The zero-point energy of springs on an infinite chain of corner-sharing squares

Each site has a position x and a momentum p = −i∂/∂x. H is the sum of h over all shifts of the site numbers by multiples of 3. Enclose the ground-state energy per cell, e₀, for
  (a) 2h = p₁² + p₂² + p₃² + 2x₁² + 2x₂² + 2x₃² + (x₁ − x₂)² + (x₁ − x₃)² + 3(x₂ − x₄)² + 3(x₃ − x₄)²
  (b) 2h = p₁² + p₂² + p₃² + 2x₁² + 3x₂² + 3x₃² + (x₁ − x₂)² + (x₁ − x₃)² + 2(x₂ − x₄)² + 2(x₃ − x₄)²
  (c) 2h = p₁² + p₂² + p₃² + x₁² + x₂² + x₃² + (x₁ − x₂)² + (x₁ − x₃)² + 3(x₂ − x₄)² + 3(x₃ − x₄)²

Bounds are rounded outwards (lower ones down, upper ones up), and the rounded matrix W has its diagonal lowered where the proof needs it. Percentages come from the rounded numbers as printed.

(a) The potential is xᵀKx/2, with K = {K₁₁ = 10, K₁₂ = −1, K₁₃ = −1, K₂₂ = 6, K₂₄ = −3, K₃₃ = 6, K₃₄ = −3}, symmetric and periodic, with traces taken per cell. Dropping the springs gives e₀ ≥ 3√2/2 ≥ 2.1213, and a product of Gaussians gives e₀ ≤ ½Σ√Kᵢᵢ = √6 + √10/2 ≤ 4.0307. The exact answer is ½ tr √K, so let W be a rounded, symmetric √K. With A = ∇ + Wx and R = K − W², 2H = A†·A + ΣWᵢᵢ + xᵀRx. If R is diagonally dominant then R ⪰ 0, and ½ tr W is a lower bound. The energy of the state exp(−xᵀWx/2) exceeds that by ¼ tr(RW⁻¹), which is at most (tr R)/(4w) if W ⪰ w > 0.

Keeping only the diagonal and the bonds, take W = {W₁₁ = 2.8, W₁₂ = −0.2, W₁₃ = −0.2, W₂₂ = 2.1, W₂₄ = −0.6, W₃₃ = 2.1, W₃₄ = −0.6}.
Then R = {R₁₁ = 1.36, R₁₂ = −0.02, R₁₃ = −0.02, R₁₄ = −0.24, R₂₂ = 1.19, R₂₃ = −0.4, R₂₄ = −0.06, R₂₅ = −0.12, R₂₆ = −0.12, R₃₃ = 1.19, R₃₄ = −0.06, R₃₅ = −0.12, R₃₆ = −0.12}, whose diagonal dominates by 0.72, 0.23, 0.23. So e₀ ≥ 3.5. Gershgorin's discs give w = 1.2, and e₀ ≤ 3.5 + 3.74/(4·1.2) = 1027/240 ≤ 4.2792, which does not improve on the earlier upper bound.

Take W = {W₁₁ = 2.98, W₁₂ = −0.2, W₁₃ = −0.2, W₁₄ = −0.04, W₂₂ = 2.3, W₂₃ = −0.08, W₂₄ = −0.56, W₂₅ = −0.02, W₂₆ = −0.02, W₃₃ = 2.3, W₃₄ = −0.56, W₃₅ = −0.02, W₃₆ = −0.02}.
Then R = {R₁₁ = 0.4092, R₁₂ = −0.0048, R₁₃ = −0.0048, R₁₄ = 0.0144, R₁₅ = −0.016, R₁₆ = −0.016, R₁₇ = −0.0016, R₂₂ = 0.3484, R₂₃ = 0.0128, R₂₄ = −0.104, R₂₅ = −0.0232, R₂₆ = −0.0232, R₂₇ = −0.0448, R₂₈ = −0.0008, R₂₉ = −0.0008, R₃₃ = 0.3484, R₃₄ = −0.104, R₃₅ = −0.0232, R₃₆ = −0.0232, R₃₇ = −0.0448, R₃₈ = −0.0008, R₃₉ = −0.0008}, whose diagonal dominates by 0.038, 0.07, 0.07. So e₀ ≥ 3.79. Gershgorin's discs give w = 1.38, and e₀ ≤ 3.79 + 1.106/(4·1.38) ≤ 3.9904.

Hence 3.79 ≤ e₀ ≤ 3.9904, a gap of 11% of the upper bound on what the springs add (3.9904 − 2.1213 = 1.8691). Numerically (uncertified) e₀ ≈ 3.8968, so the lower bound has 53% of the slack.

(b) Now K = {K₁₁ = 8, K₁₂ = −1, K₁₃ = −1, K₂₂ = 6, K₂₄ = −2, K₃₃ = 6, K₃₄ = −2}. Without springs, e₀ ≥ √2/2 + √3 ≥ 2.4391, and a product of Gaussians gives e₀ ≤ ½Σ√Kᵢᵢ = √2 + √6 ≤ 3.8638.

Take W = {W₁₁ = 2.6, W₁₂ = −0.2, W₁₃ = −0.2, W₂₂ = 2.2, W₂₄ = −0.4, W₃₃ = 2.2, W₃₄ = −0.4}.
Then R = {R₁₁ = 0.84, R₁₂ = −0.04, R₁₃ = −0.04, R₁₄ = −0.16, R₂₂ = 0.96, R₂₃ = −0.2, R₂₄ = −0.08, R₂₅ = −0.08, R₂₆ = −0.08, R₃₃ = 0.96, R₃₄ = −0.08, R₃₅ = −0.08, R₃₆ = −0.08}, whose diagonal dominates by 0.28, 0.32, 0.32. So e₀ ≥ 3.5. Gershgorin's discs give w = 1.4, and e₀ ≤ 3.5 + 2.76/(4·1.4) = 559/140 ≤ 3.9929, which does not improve on the earlier upper bound.

Take W = {W₁₁ = 2.7, W₁₂ = −0.2, W₁₃ = −0.2, W₁₄ = −0.02, W₂₂ = 2.36, W₂₃ = −0.04, W₂₄ = −0.4, W₂₅ = −0.02, W₂₆ = −0.02, W₃₃ = 2.36, W₃₄ = −0.4, W₃₅ = −0.02, W₃₆ = −0.02}.
Then R = {R₁₁ = 0.3092, R₁₂ = −0.02, R₁₃ = −0.02, R₁₄ = −0.052, R₁₅ = −0.012, R₁₆ = −0.012, R₁₇ = −0.0004, R₂₂ = 0.2272, R₂₃ = −0.0128, R₂₄ = −0.004, R₂₅ = 0.0128, R₂₆ = 0.0128, R₂₇ = −0.024, R₂₈ = −0.0008, R₂₉ = −0.0008, R₃₃ = 0.2272, R₃₄ = −0.004, R₃₅ = 0.0128, R₃₆ = 0.0128, R₃₇ = −0.024, R₃₈ = −0.0008, R₃₉ = −0.0008}, whose diagonal dominates by 0.0844, 0.1, 0.1. So e₀ ≥ 3.71. Gershgorin's discs give w = 1.46, and e₀ ≤ 3.71 + 0.7636/(4·1.46) = 2243/584 ≤ 3.8408.

Hence 3.71 ≤ e₀ ≤ 3.8408, a gap of 9.3% of the upper bound on what the springs add (3.8408 − 2.4391 = 1.4017). Numerically e₀ ≈ 3.7882, so the lower bound has 60% of the slack.

(c) Now K = {K₁₁ = 9, K₁₂ = −1, K₁₃ = −1, K₂₂ = 5, K₂₄ = −3, K₃₃ = 5, K₃₄ = −3}. Without springs, e₀ ≥ 3/2 = 1.5, and a product of Gaussians gives e₀ ≤ ½Σ√Kᵢᵢ = 3/2 + √5 ≤ 3.7361.

Keeping only the diagonal and the bonds, take W = {W₁₁ = 2.6, W₁₂ = −0.2, W₁₃ = −0.2, W₂₂ = 1.8, W₂₄ = −0.6, W₃₃ = 1.8, W₃₄ = −0.6}.
Then R = {R₁₁ = 1.44, R₁₂ = −0.12, R₁₃ = −0.12, R₁₄ = −0.24, R₂₂ = 1.36, R₂₃ = −0.4, R₂₄ = −0.36, R₂₅ = −0.12, R₂₆ = −0.12, R₃₃ = 1.36, R₃₄ = −0.36, R₃₅ = −0.12, R₃₆ = −0.12}, whose diagonal dominates by 0, 0, 0. So e₀ ≥ 3.1. Gershgorin's discs give w = 1, and e₀ ≤ 3.1 + 4.16/(4·1) = 4.14, which does not improve on the earlier upper bound.

Take W = {W₁₁ = 2.76, W₁₂ = −0.22, W₁₃ = −0.22, W₁₄ = −0.06, W₂₂ = 2.06, W₂₃ = −0.1, W₂₄ = −0.62, W₂₅ = −0.04, W₂₆ = −0.04, W₂₇ = −0.02, W₃₃ = 2.06, W₃₄ = −0.62, W₃₅ = −0.04, W₃₆ = −0.04, W₃₇ = −0.02}.
Then R = {R₁₁ = 0.5088, R₁₂ = −0.0484, R₁₃ = −0.0484, R₁₄ = 0.0336, R₁₅ = −0.0308, R₁₆ = −0.0308, R₁₇ = −0.0124, R₂₂ = 0.3068, R₂₃ = −0.0276, R₂₄ = −0.1072, R₂₅ = 0.008, R₂₆ = 0.008, R₂₇ = 0.0076, R₂₈ = −0.0076, R₂₉ = −0.0076, R₂,₁₀ = −0.0028, R₃₃ = 0.3068, R₃₄ = −0.1072, R₃₅ = 0.008, R₃₆ = 0.008, R₃₇ = 0.0076, R₃₈ = −0.0076, R₃₉ = −0.0076, R₃,₁₀ = −0.0028}, whose diagonal dominates by 0.0232, 0.02, 0.02. So e₀ ≥ 3.44. Gershgorin's discs give w = 0.92, and e₀ ≤ 3.44 + 1.1224/(4·0.92) = 3.745, which does not improve on the earlier upper bound.

Hence 3.44 ≤ e₀ ≤ 3.7361, a gap of 13% of the upper bound on what the springs add (3.7361 − 1.5 = 2.2361). Numerically e₀ ≈ 3.5581, so the upper bound has 60% of the slack.